Two strictly correlated electrons in a nanocrystal of 7 cubes

In continuous space, the density ρ is constant on unit cubes, listed with their lowest corners: A (0,1,0) 0.35, B (1,1,0) 0.3, C (1,0,1) 0.35, D (1,1,1) 0.2, E (2,1,1) 0.1, F (2,2,1) 0.3, G (1,0,2) 0.4. Pairs at distance d repel with w = 1/√(d² + 1). V is the least mean repulsion of any plan, a joint distribution of the 2 positions with density ρ.

Bounds on V are rounded outwards (lower ones down, upper ones up), and the constant κ is rounded up. Gaps come from the printed numbers.

With ∫rρ = (3.05, 2.55, 2.75) and ∫r²ρ = 14.90, the mean d² of a pair is at most about 2(14.90 − 23.37/2) = 6.43, which would need a fixed centre of mass. As w is falling and convex in d², V ≥ 0.366.

A plan on cell centres becomes a continuous one, with the same distances, when all particles slide together across their cells. This one gives V ≤ 0.446:
probability | cells | d² | repulsion, rounded
0.05 | AC | 3 | 0.5000
0.15 | AD | 2 | 0.5774
0.1 | AE | 5 | 0.4082
0.05 | AG | 6 | 0.3780
0.3 | BG | 5 | 0.4082
0.3 | CF | 5 | 0.4082
0.05 | DG | 2 | 0.5774

For a lower bound, take any plan and round each coordinate up or down at random, independently and without bias, to a mesh of spacing h. That adds a variance of h²/6 on average, so if w″ ≤ κ the repulsion rises by at most κh²/6 for each pair and axis, or κh²/2 in all. Here w″ peaks at d² = 1.5, and κ = 0.203 suffices. Whatever the plan, each cell's weight goes equally to its corners, giving node occupations m. So for any potential u on the nodes, the rounded plan costs at least the mesh bound, Σmu + min(repulsion − Σu), minimized over all their configurations. For h = 1, with an optimal u rounded:
y = 1, z = 0, x = 0, 1, 2: m = 0.04375, 0.08125, 0.0375; u = 0.047, 0.108, 0.112
y = 2, z = 0, x = 0, 1, 2: m = 0.04375, 0.08125, 0.0375; u = 0.029, 0.091, 0.082
y = 0, z = 1, x = 1, 2: m = 0.04375, 0.04375; u = 0.108, 0.123
y = 1, z = 1, x = 0, 1, 2, 3: m = 0.04375, 0.15, 0.11875, 0.0125; u = 0.103, 0.199, 0.227, 0.096
y = 2, z = 1, x = 0, 1, 2, 3: m = 0.04375, 0.10625, 0.1125, 0.05; u = 0.064, 0.153, 0.166, 0.082
y = 3, z = 1, x = 2, 3: m = 0.0375, 0.0375; u = 0.076, 0.017
y = 0, z = 2, x = 1, 2: m = 0.09375, 0.09375; u = 0.095, 0.108
y = 1, z = 2, x = 1, 2, 3: m = 0.11875, 0.13125, 0.0125; u = 0.179, 0.17, 0.082
y = 2, z = 2, x = 1, 2, 3: m = 0.025, 0.075, 0.05; u = 0.138, 0.153, 0.062
y = 3, z = 2, x = 2, 3: m = 0.0375, 0.0375; u = 0.062, 0
y = 0, z = 3, x = 1, 2: m = 0.05, 0.05; u = 0.034, 0.047
y = 1, z = 3, x = 1, 2: m = 0.05, 0.05; u = 0.064, 0.076
Rounded down, Σmu is 0.2397 and the minimum is 0.1162, with particles at (0, 1, 0) and (2, 2, 2).

Finer meshes, with upper bounds from sliding plans across cells of side h (the best of which stands for V in gap/V), give
h | nodes | mesh bound | κh²/2, rounded up | V ≥ | V ≤ | gap/V | time
1 | 32 | 0.355 | 0.102 | 0.253 | 0.446 | 48% | 0.02 s
1/2 | 135 | 0.384 | 0.026 | 0.358 | 0.408 | 13% | 0.3 s
1/3 | 352 | 0.3905 | 0.0113 | 0.3792 | 0.4009 | 5.4% | 0.2 s
1/4 | 725 | 0.3927 | 0.0064 | 0.3863 | 0.3987 | 3.1% | 0.6 s

Averages over the finest plan (uncertified):
one electron in | its partner's position | distance
A, around (0.5, 1.5, 0.5) | (2.0, 1.1, 1.8) | 2.3
B, around (1.5, 1.5, 0.5) | (1.5, 0.6, 2.5) | 2.3
C, around (1.5, 0.5, 1.5) | (1.8, 2.3, 1.2) | 2.3
D, around (1.5, 1.5, 1.5) | (1.4, 1.1, 1.2) | 2.1
E, around (2.5, 1.5, 1.5) | (0.5, 1.3, 0.9) | 2.3
F, around (2.5, 2.5, 1.5) | (1.3, 0.7, 1.3) | 2.4
G, around (1.5, 0.5, 2.5) | (1.4, 1.5, 0.6) | 2.4